# Second-order perturbation theory made rigorous with dressed annihilators: one C–C π bond and two lone pairs of the molecule C=C(C)F

The molecule C₃H₅F (SMILES C=C(C)F, with its heavy atoms numbered from the left). Bond lengths in Å: C1–C2 1.32. We keep 6 electrons in 4 localized RHF/6-31G* orbitals, and freeze the other 26. Filled in the mean field: 1 = sp(F), 2 = p(F), 3 = π(C1–C2). Empty: 4 = π*(C1–C2).

H = Σ h_pq E_pq + ½ Σ (pq|rs) (E_pq E_rs − δ_qr E_ps), where E_pq = a†_p↑ a_q↑ + a†_p↓ a_q↓. It is defined by these rounded integrals, in units of 10 millihartree, with h_pq = h_qp and (pq|rs) = (qp|rs) = (rs|pq). Any others are zero.
h11 = −424, h22 = −360, h33 = −190, h44 = −169, h23 = −9, h24 = −25, h34 = 22
(11|11) = 100, (11|22) = 83, (11|33) = 25, (11|44) = 28, (22|22) = 88, (22|33) = 28, (22|44) = 32, (33|33) = 47, (33|44) = 47, (44|44) = 50
(12|12) = 13, (14|14) = 1, (24|24) = 2, (34|34) = 13
(11|24) = 11, (11|34) = −5, (22|23) = 1, (22|24) = 10, (22|34) = −6, (33|24) = −3, (44|24) = −3, (44|34) = −2
(12|13) = −1, (12|14) = 3, (23|34) = −2

Proved bounds are rounded outwards, and the gaps between them come from the printed numbers. Means, estimates and other approximate numbers below are rounded one at a time, so a list of them can miss its exact total in the last digit, and one that shows as zero may just be small.

The aim is to bound the lowest energy E of 6 electrons from below. The plan, which follows Hastings, is to square operators that annihilate the ground state to first order in the repulsion. Write E12 for E_pq with p = 1 and q = 2, n1 = E11, T12 = E12 + E21, a1 = a_1↑ and |A|² = A†A.

## Normal order about the mean field

The mean-field determinant Φ = |2220⟩ has the energy −1195, which is worked out below. Let i and j run over its filled orbitals and a and b over its empty ones, and count holes and excited electrons by x1 = 2 − n1, x2 = 2 − n2, x3 = 2 − n3 and x4 = n4. Then
H = −1195 + F + V + V† + W,
where V = ½ Σ (ia|jb) E_ai E_bj excites two electrons:
V = 0.5 E41² + E42² + 6.5 E43²
W is the rest of the repulsion, written with operators X_pq (p ≤ q) that give zero on Φ: the de-excitations E_ia, the T_ij and T_ab, and δn_p, which is n_p less its value in Φ. It is Σ (pq|rs) X_pq† X_rs, with a factor ½ on each term in which neither X is a de-excitation. That leaves a one-electron operator F. It is the Fock operator, measured from Φ,
121 x1 + 63 x2 + 37 x3 + 29 x4 − 7 T23
less the self-repulsion that W gives to a single hole or excited electron, which is ½ Σ_k (ik|kj) or ½ Σ_c (ac|cb), summed over the orbitals on its own side:
F = 64.5 x1 + 12.5 x2 + 13.5 x3 + 4 x4 − 7 T23

## A trial state

H is small enough to diagonalize numerically, so we use the ground state and its energy to choose a short trial state, allowing up to seven configurations and 26 determinants in all. For an upper bound, mix these configurations, where |2↑↓2⟩ means a†_1↑ a†_1↓ a†_2↑ a†_3↓ a†_4↑ a†_4↓ acting on the vacuum, and so on:
φ1 = |2220⟩
φ2 = |2202⟩
φ3 = |2↑↓2⟩ − |2↓↑2⟩
The determinant |2220⟩ has the energy −2·424 − 2·360 − 2·190 + 100 + 88 + 47 + 4·83 + 4·25 + 4·28 − 2·13 = −1195. By the Slater–Condon rules, the lower triangle of ⟨φi|H + 1195|φj⟩ is
φ1: 0
φ2: 13, 67
φ3: 0, −14, 186
Take ψ = 100 φ1 − 19 φ2 − φ3. Then ⟨ψ|H + 1195|ψ⟩ = −25559 and ⟨ψ|ψ⟩ = 10363, so E ≤ −1195 − 25559/10363 ≤ −1197.46.

For comparison, second-order perturbation theory lowers the energy by Σ (ia|jb)(2 (ia|jb) − (ib|ja))/(ε_a + ε_b − ε_i − ε_j). With the diagonal of the Fock matrix as ε, and one term for each set of orbitals, that is 1/300 + 4/184 + 169/132 ≈ 1.31. It is an estimate, and not a bound in either direction.

## Dropping the rest of the repulsion

W gives zero on Φ, so dropping it costs nothing at first order. But it has to be nonnegative, and the factor ½, or the rounding of the integrals, can spoil that. Here δn1² has the coefficient 50, |E24|² has 2 and each of their cross terms 11, whose square is more than the product. Add a little of some |X|², and pay for that out of F, using |E_ia|² ≤ x_i + x_a, δn_p² ≤ 2 x_p, and T_pq² ≤ 2 x_p + 2 x_q for two filled or two empty orbitals. Where W has some to spare, it can give to F instead, because an integer q has q² ≥ ±q. We tune these amounts numerically for the best bound, together with the weights of the squares in the next section.

Since the δn add up to zero, δn4 can be eliminated, and an exact Cholesky factorization of the coefficients then shows that
W + 14 δn1² + 0.3 T13² + 0.7|E14|² + 0.6 T23² + 4|E24|² − 2.5 δn2² − 0.3 δn3² − 0.2 δn4² − 4.2(δn3 + δn4)² ≥ 0.
Use (δn3 + δn4)² ≥ −x3 + x4. The terms after W are at most 29.3 x1 + 2.7 x2 + 5.7 x3 + 0.3 x4, which comes out of F.

## Dressing the annihilators

To first order the ground state is (1 − ½ Σ t_iajb E_ai E_bj) Φ, for some amplitudes t. To that order it is annihilated by a_a + θ_a and by a_i† + θ_i, where
θ_a = Σ t_iajb a_i E_bj (summed over i, j, b) and θ_i = −Σ t_iajb a_a† E_bj (summed over a, j, b).
Square each of these with a weight w_p, and add its partner w_p |θ_p†|², and the same for spin down. The squares contain w_p x_p, which comes out of F. Their cross terms add up to exactly V + V† if
t_iajb = (ia|jb)/(w_i + w_a + w_j + w_b).
What remains is the anticommutator w_p (θ†θ + θθ†), in which the partner has cancelled the terms with six fermion operators. To bound it, expand θ = Σ c_m m, where each m is a different product of three operators that create holes or excited electrons. Each m†m + mm† is at most 1. If m and m′ have no factor in common, m† anticommutes with m′. If they share one or two factors, their cross terms are at most ½ |c c′| or |c c′| times the number of holes and excited electrons in the spin orbitals that they don't share.

The constants add up to the second-order formula with w_a in place of ε_a and −w_i in place of ε_i, so the weights should be as large as F allows. Its coefficients of x, after paying for W, are (35.2, 9.8, 7.8, 3.7). There are as many holes as excited electrons, so a chemical potential can move any amount from one side to the other. Only the sums w_i + w_a matter, and the tightest limit is about w3 + w4 ≤ 11.5. It can be worth exceeding a limit, but then the leftover one-electron operator goes negative, and that is paid for below. To avoid that, some must also be kept back for the cross terms, and a term b T_pq between two filled or two empty orbitals needs the amounts kept back from them to have a product of about b² or more. We alternate between tuning and adjusting what is kept back for the cross terms, and stop after three adjustments. Tuning the weights numerically, together with the changes to W, gives
w1 = 38, w2 = 0.9, w3 = 6.5, w4 = 0.9
The second-order formula then gives 1/77.8 + 4/3.6 + 169/14.8 ≈ 12.54.
That is about 5.1 times what the trial state gains, and the largest amplitude is about 0.88. These weights are too small for this construction to do well alone.

## Dressing the de-excitations too

The squares would vanish on the ground state, to first order, if their amplitudes were right. But moving the pair from 3 to 4 has t ≈ 0.88, against 0.19 in ψ, because its denominator is too small. The dropped W contains (ia|ia) |E_ia|², which repels the state in which both electrons have moved from i to a. So keep a part k |E_ia|² back from W, and dress it as well. Between the occupations (2, 0) and (0, 2) of i and a, |E_ia|² + t (E_ai² + E_ia²) + 2t² is at least the square 2 (t, 1)ᵀ(t, 1), and elsewhere it is nonnegative. That adds 2k to the denominator D = 2 w_i + 2 w_a of this one amplitude. If all of K = (ia|ia) could be kept, the gain would be K²/D − K²/(D + 2K).

| i → a | K | D | estimated gain |
| --- | --- | --- | --- |
| 1 → 4 | 1 | 77.8 | 0.00 |
| 2 → 4 | 2 | 3.6 | 0.58 |
| 3 → 4 | 13 | 14.8 | 7.28 |

But the more is kept, the more it costs to keep the rest of W nonnegative. In this step we consider only the de-excitations whose estimated gains are over 8% of the largest, and at most the first four of those. Try it for 2 → 4 and 3 → 4. Tuning everything again keeps little or nothing for 2 → 4, so leave that one out and tune once more. That gives k = 4.7 for 3 → 4.

Since the δn add up to zero, δn4 can be eliminated, and an exact Cholesky factorization of the coefficients then shows that
W − 4.7|E34|² + 4.6 δn1² + 0.4 δn3² + 0.3 T13² + 0.7|E14|² + 1.1 T23² + 4.4|E24|² − 2.7 δn2² − 0.8 δn4² − 4.4(δn3 + δn4)² ≥ 0.
Use (δn3 + δn4)² ≥ −x3 + x4. Apart from those kept back, the terms after W are at most 10.5 x1 + 3.9 x2 + 8 x3 − 0.1 x4, which comes out of F.

The weights from the same tuning are
w1 = 56, w2 = 1, w3 = 3.3, w4 = 1
for which the second-order formula gives 1/114 + 4/4 + 169/18 ≈ 10.40.
With Σ for the sum over the two spins, and rounding up,
θ1 = −(1/114) a4†E41
56 Σ (θ1†θ1 + θ1θ1†) ≤ 0.01
θ2 = −(2/4) a4†E42
1 Σ (θ2†θ2 + θ2θ2†) ≤ 0.5
θ3 = −(13/18) a4†E43
3.3 Σ (θ3†θ3 + θ3θ3†) ≤ 3.45
θ4 = (1/114) a1E41 + (2/4) a2E42 + (13/18) a3E43
1 Σ (θ4†θ4 + θ4θ4†) ≤ 1.55 + 0.02 x1 + 0.37 x2 + 0.37 x3
4.7 (|E34|² + (13/18)(E43² + E34²)) ≥ −4.91

Subtracting all this leaves the one-electron operator
−2.02 x1 + 7.23 x2 + 1.83 x3 + 3.1 x4 − 7 T23
It is zero in Φ. Filling the lowest eigenvectors of its matrix, with their eigenvalues bounded in exact arithmetic, shows that it is never below 0. Hence
E ≥ −1195 − 0.01 − 0.5 − 3.45 − 1.55 − 4.91 = −1205.42

The lower bound is at most 7.96 below the upper bound. Evaluating each nonnegative part in ψ shows where that slack lies.

| part | slack |
| --- | --- |
| the squares of the dressed operators | 3.33 |
| their partners | 0.16 |
| the bounds on the anticommutators | 0.08 |
| the dressed E34 | 2.75 |
| the dropped W, and the bounds on the terms added to it | 1.35 |
| the leftover one-electron operator | 0.30 |
| rounding of the total and of the rows above | −0.01 |

## Result

So −1205.42 ≤ E ≤ −1197.46 is proved for this Hamiltonian. The window is 7.96 wide (about 80 millihartree), against the 2.46 by which the upper bound lies below the mean-field determinant. Diagonalizing in floating point gives E ≈ −1197.50, which isn't part of the proof.

# The same method for one O–H σ bond and three lone pairs of hydrogen thioperoxide

Hydrogen thioperoxide (H₂OS, SMILES OS). Bond lengths in Å: O–H3 0.96. We keep 8 electrons in 5 localized RHF/6-31G* orbitals, and freeze the other 18. Filled in the mean field: 1 = σ(O–H3), 2 = sp(O), 3 = p(O), 4 = p(S). Empty: 5 = σ*(O–H3).

H = Σ h_pq E_pq + ½ Σ (pq|rs) (E_pq E_rs − δ_qr E_ps), where E_pq = a†_p↑ a_q↑ + a†_p↓ a_q↓. It is defined by these rounded integrals, in millihartree, with h_pq = h_qp and (pq|rs) = (qp|rs) = (rs|pq). Any others are zero.
h11 = −4738, h22 = −4683, h33 = −4399, h44 = −2453, h55 = −3261, h12 = −308, h14 = 36, h15 = −747, h23 = 5, h24 = −61, h25 = 4, h34 = 19, h35 = −6, h45 = 25
(11|11) = 855, (11|22) = 586, (11|33) = 647, (11|44) = 257, (11|55) = 712, (22|22) = 891, (22|33) = 706, (22|44) = 261, (22|55) = 524, (33|33) = 755, (33|44) = 276, (33|55) = 548, (44|44) = 474, (44|55) = 239, (55|55) = 676
(12|12) = 30, (13|13) = 60, (14|14) = 2, (15|15) = 179, (23|23) = 92, (24|24) = 2, (25|25) = 39, (34|34) = 1, (35|35) = 24, (45|45) = 1
(11|12) = 29, (11|13) = 1, (11|14) = 12, (11|15) = 97, (11|24) = 3, (11|25) = 50, (11|35) = 1, (11|45) = −8, (22|12) = 27, (22|13) = 1, (22|14) = −1, (22|15) = 166, (22|23) = −1, (22|24) = −4, (22|25) = −35, (22|34) = 1, (22|35) = 2, (22|45) = −6, (33|12) = 30, (33|15) = 165, (33|23) = −2, (33|24) = 2, (33|25) = −2, (33|35) = 1, (33|45) = −4, (44|12) = −10, (44|13) = 1, (44|14) = −5, (44|15) = 21, (44|25) = −11, (44|45) = 7, (55|12) = 11, (55|13) = 1, (55|14) = 10, (55|15) = 17, (55|24) = 2, (55|25) = 42, (55|35) = 1, (55|45) = −10
(12|14) = 2, (12|15) = 25, (12|24) = −2, (12|25) = 23, (12|34) = 1, (13|23) = 41, (13|24) = 1, (13|34) = −1, (13|35) = 30, (13|45) = 1, (14|15) = −3, (14|23) = 1, (14|24) = −1, (14|25) = 3, (15|24) = −1, (15|25) = −15, (15|34) = 1, (15|35) = 1, (15|45) = 5, (23|24) = 1, (23|25) = 1, (23|35) = 17, (24|25) = −1

The aim is to bound the lowest energy E of 8 electrons from below.

## Normal order about the mean field

The mean-field determinant Φ = |22220⟩ has the energy −19013, which is worked out below. Let i and j run over its filled orbitals and a and b over its empty ones, and count holes and excited electrons by x1 = 2 − n1, x2 = 2 − n2, x3 = 2 − n3, x4 = 2 − n4 and x5 = n5. Then
H = −19013 + F + V + V† + W,
where V = ½ Σ (ia|jb) E_ai E_bj excites two electrons:
V = 89.5 E51² − 15 E51E52 + E51E53 + 5 E51E54 + 19.5 E52² + 12 E53² + 0.5 E54²
W is the rest of the repulsion, written with operators X_pq (p ≤ q) that give zero on Φ: the de-excitations E_ia, the T_ij and T_ab, and δn_p, which is n_p less its value in Φ. That leaves a one-electron operator F. It is the Fock operator, measured from Φ,
995 x1 + 810 x2 + 539 x3 + 396 x4 + 542 x5 − 252 T12 + 5 T13 + 44 T14 + T15 + 2 T23 − 57 T24 + T25 + 20 T34
less the self-repulsion that W gives to a single hole or excited electron, which is ½ Σ_k (ik|kj) or ½ Σ_c (ac|cb), summed over the orbitals on its own side:
F = 521.5 x1 + 302.5 x2 + 85 x3 + 156.5 x4 + 204 x5 − 204 T12 + 5.5 T13 + 46 T14 + T15 + 0.5 T23 − 58 T24 + T25 + 20.5 T34

## A trial state

H is small enough to diagonalize numerically, so we use the ground state and its energy to choose a short trial state, allowing up to seven configurations and 26 determinants in all. For an upper bound, mix these configurations, where |↑↓222⟩ means a†_1↑ a†_2↓ a†_3↑ a†_3↓ a†_4↑ a†_4↓ a†_5↑ a†_5↓ acting on the vacuum, and so on:
φ1 = |22220⟩
φ2 = |02222⟩
φ3 = |↑↓222⟩ − |↓↑222⟩
φ4 = |20222⟩
φ5 = |22022⟩
The determinant |22220⟩ has the energy −2·4738 − 2·4683 − 2·4399 − 2·2453 + 855 + 891 + 755 + 474 + 4·586 + 4·647 + 4·257 + 4·706 + 4·261 + 4·276 − 2·30 − 2·60 − 2·2 − 2·92 − 2·2 − 2·1 = −19013. By the Slater–Condon rules, the lower triangle of ⟨φi|H + 19013|φj⟩ is
φ1: 0
φ2: 179, 2115
φ3: 30, −488, 3854
φ4: 39, 30, −484, 2253
φ5: 24, 60, −82, 92, 1449
Take ψ = 100 φ1 − 9 φ2 − 2 φ3 − 2 φ4 − φ5. Then ⟨ψ|H + 19013|ψ⟩ = −176648 and ⟨ψ|ψ⟩ = 10094, so E ≤ −19013 − 176648/10094 ≤ −19030.5.

For comparison, second-order perturbation theory lowers the energy by Σ (ia|jb)(2 (ia|jb) − (ib|ja))/(ε_a + ε_b − ε_i − ε_j). With the diagonal of the Fock matrix as ε, and one term for each set of orbitals, that is 32041/3074 + 450/2889 + 2/2618 + 50/2475 + 1521/2704 + 576/2162 + 1/1876 ≈ 11.4.

## Dropping the rest of the repulsion

W gives zero on Φ, so dropping it costs nothing at first order. But it has to be nonnegative, and the factor ½, or the rounding of the integrals, can spoil that. Here T13² has the coefficient 30, |E35|² has 24 and each of their cross terms 30, whose square is more than the product. Add a little of some |X|², and pay for that out of F, using |E_ia|² ≤ x_i + x_a, δn_p² ≤ 2 x_p, and T_pq² ≤ 2 x_p + 2 x_q for two filled or two empty orbitals. Where W has some to spare, it can give to F instead, because an integer q has q² ≥ ±q.

Since the δn add up to zero, δn5 can be eliminated, and an exact Cholesky factorization of the coefficients then shows that
W + 13 δn3² + 15 δn5² + 10 T12² + 2 T13² + 2 T14² + T24² + 16|E25|² + T34² + 7|E35|² + 6|E45|² − 25 δn2² − 4(δn1 + δn5)² ≥ 0.
Use (δn1 + δn5)² ≥ −x1 + x5. The terms after W are at most 32 x1 + 13 x2 + 39 x3 + 14 x4 + 55 x5, which comes out of F.

## Dressing the annihilators

The constants add up to the second-order formula with w_a in place of ε_a and −w_i in place of ε_i, so the weights should be as large as F allows. Its coefficients of x, after paying for W, are (489.5, 289.5, 46, 142.5, 149). Only the sums w_i + w_a matter, and the tightest limit is about w3 + w5 ≤ 195. It can be worth exceeding a limit, but then the leftover one-electron operator goes negative, and that is paid for below. Tuning the weights numerically, together with the changes to W, gives
w1 = 457, w2 = 133, w3 = 157, w4 = 3, w5 = 3
The second-order formula then gives 32041/920 + 450/596 + 2/620 + 50/466 + 1521/272 + 576/320 + 1/12 ≈ 43.2.
With Σ for the sum over the two spins, and rounding up,
θ1 = −(179/920) a5†E51 + (15/596) a5†E52 − (1/620) a5†E53 − (5/466) a5†E54
457 Σ (θ1†θ1 + θ1θ1†) ≤ 35.3 + 3.4 x1 + 2.4 x2 + 0.2 x3 + 1.1 x4
θ2 = (15/596) a5†E51 − (39/272) a5†E52
133 Σ (θ2†θ2 + θ2θ2†) ≤ 5.7 + 0.5 x1 + 0.5 x2
θ3 = −(1/620) a5†E51 − (24/320) a5†E53
157 Σ (θ3†θ3 + θ3θ3†) ≤ 1.8 + 0.1 x1 + 0.1 x3
θ4 = −(5/466) a5†E51 − (1/12) a5†E54
3 Σ (θ4†θ4 + θ4θ4†) ≤ 0.1 + 0.1 x1 + 0.1 x4
θ5 = (179/920) a1E51 − (15/596) a1E52 + (1/620) a1E53 + (5/466) a1E54 − (15/596) a2E51 + (39/272) a2E52 + (1/620) a3E51 + (24/320) a3E53 + (5/466) a4E51 + (1/12) a4E54
3 Σ (θ5†θ5 + θ5θ5†) ≤ 0.5 + 0.3 x1 + 0.3 x2 + 0.2 x3 + 0.2 x4

Subtracting all this leaves the one-electron operator
28.1 x1 + 153.3 x2 − 111.5 x3 + 138.1 x4 + 146 x5 − 204 T12 + 5.5 T13 + 46 T14 + T15 + 0.5 T23 − 58 T24 + T25 + 20.5 T34
It is zero in Φ. Filling the lowest eigenvectors of its matrix, with their eigenvalues bounded in exact arithmetic, shows that it is never below −0.1. Hence
E ≥ −19013 − 35.3 − 5.7 − 1.8 − 0.1 − 0.5 − 0.1 = −19056.5

The lower bound is at most 26.0 below the upper bound.

| part | slack |
| --- | --- |
| the squares of the dressed operators | 15.6 |
| their partners | 0.3 |
| the bounds on the anticommutators | 0.4 |
| the dropped W, and the bounds on the terms added to it | 7.9 |
| the leftover one-electron operator | 1.7 |
| rounding of the total and of the rows above | 0.1 |

We also tried keeping parts of |E15|² and |E25|² back from W and dressing them too, but tuning showed that little or nothing is worth keeping, so we stay with the simpler proof. For such a try we roughly estimate each de-excitation's gain, and take up to four, in the order of their orbitals, from those whose estimates are over 8% of the largest.

## Result

So −19056.5 ≤ E ≤ −19030.5 is proved for this Hamiltonian. The window is 26.0 millihartree wide, against the 17.5 by which the upper bound lies below the mean-field determinant. Diagonalizing in floating point gives E ≈ −19030.8, which isn't part of the proof.